Stark shift of cis-2,3-dimethyloxirane at 10 kV/cm

Treat cis-2,3-dimethyloxirane (SMILES C[C@@H]1O[C@@H]1C) as a rigid rotor with principal axes a, b and c, ignoring nuclear spin. Its calculated dipole (B3LYP/def2-SVPD) is 1.54 D along the b axis and 1.34 D along the c axis. With no angular momentum about the field, a state is a function of the field's direction n = (x, y, z) in the frame (a, b, c). In GHz, with its rounded rotational constants, a coupling of 0.5034 per D·kV/cm and L = −i n×∇ on the unit sphere,

H = 8.17 L_x² + 4.37 L_y² + 3.43 L_z² − 7.75y − 6.75z.

Bound its lowest eigenvalue E, and how well 10 kV/cm orients the dipole. All claims are about this model, not about experiment.

Bounds, including derived ones and any figure marked "at least", are rounded outwards (lower ones down, upper ones up), and the field term's minimum is rounded down. Gaps and percentages come from the printed bounds.

The field term alone gives E ≥ −10.2775. To use the kinetic energy, take Barta's bound E ≥ min Hψ/ψ with ψ = exp(k·n). The linear part of this local energy is (11.6k_y − 7.75)y + (12.54k_z − 6.75)z, when k_x = 0, and the rest is −8.17(n×k)_x² − 4.37(n×k)_y² − 3.43(n×k)_z². Cancelling the linear part, with k ≈ (0, 0.668, 0.538), proves E ≥ −6.02. The better choice k = (0, 0.456, 0.376) has

Hψ/ψ ≈ −2.46y − 2.035z − 1.331x² − 1.155y² + 2.802yz − 1.699z².

Add 2.86(x² + y² + z² − 1), which is zero, and complete the squares:

1.529x² + 1.705(y + 0.8216z − 0.7215)² + 0.01027(z − 0.657)² − 3.752.

Done in exact fractions, this gives E ≥ −3.76.

From above, k = (0, 0.58, 0.47) has |⟨n⟩| = coth 2|k| − 1/(2|k|) = 0.436566, with |k| = 0.746525, and energy (0.436566/0.746525)(5.8·0.58² + 6.27·0.47² − 7.75·0.58 − 6.75·0.47). Hence E ≤ −2.532.

For a convergent ladder, keep the spherical harmonics up to J, and within the rest replace the field term by its minimum, about −10.2775. That lowers H and leaves only shell J + 1 coupled; higher shells lie above 3.43(J + 2)(J + 3) − 10.2775. At J = 0 the coupled levels solve E = −7.75²/[3(1.32 − E)] − 6.75²/[3(2.26 − E)], the rest of shell 1 lies at −2.48, and the bound is the least of all these.

J | lower | Ritz (upper) | gap/|E| | time
0 | −5.2 | 0 | 203% | 4 ms
1 | −2.61 | −2.43 | 7.0% | 6 ms
2 | −2.5574 | −2.5556 | 0.070% | 6 ms
3 | −2.5570703 | −2.5570628 | 0.00029% | 7 ms
4 | −2.5570694 | −2.5570693 | 3.9×10⁻⁶% | 8 ms

So the exponentials miss E by 47% from below and 0.98% from above, and the ladder passes them at J = 1 and J = 2. Second-order perturbation theory, −(7.75²/11.6 + 6.75²/12.54)/3 = −2.937, is too low by at least 0.37. Harmonic libration about the field, with quanta 8.879 and 12.96, gives half their sum less 10.2775, or 0.642, too high by at least 3.1. Taken alone, the dipole along b gives [−1.5760, −1.5759] and the dipole along c gives [−1.1378, −1.1377]; their sum is too low by at least 0.15.

E is concave in the field, and its slope against the relative field is −√(7.75² + 6.75²)⟨cos⟩, for the angle between dipole and field. At 9.9 and 10.1 kV/cm it is at least −2.51179 and −2.60264, against at most −2.55706 midway. So (−2.51179 + 2.55706)/0.01 ≤ √(7.75² + 6.75²)⟨cos⟩ ≤ (−2.55706 + 2.60264)/0.01, and for cis-2,3-dimethyloxirane ⟨cos⟩ lies in [0.4404, 0.4435]. The last Ritz state has ⟨n⟩ = (0, 0.343, 0.279), uncertified, for a dipole along (0, 0.754, 0.657). The next eigenvalue of this H, 7.8 above E without a field, lies in [6.750564, 6.750565] by the last row's matrices, which is 9.30763 to 9.30764 above it.

Gaps and ratios use the printed bounds unless stated. Intermediate decimals and uncertified values are each rounded from full precision. The comparisons with E use the table's best bounds, which are tighter than the worked exponentials'.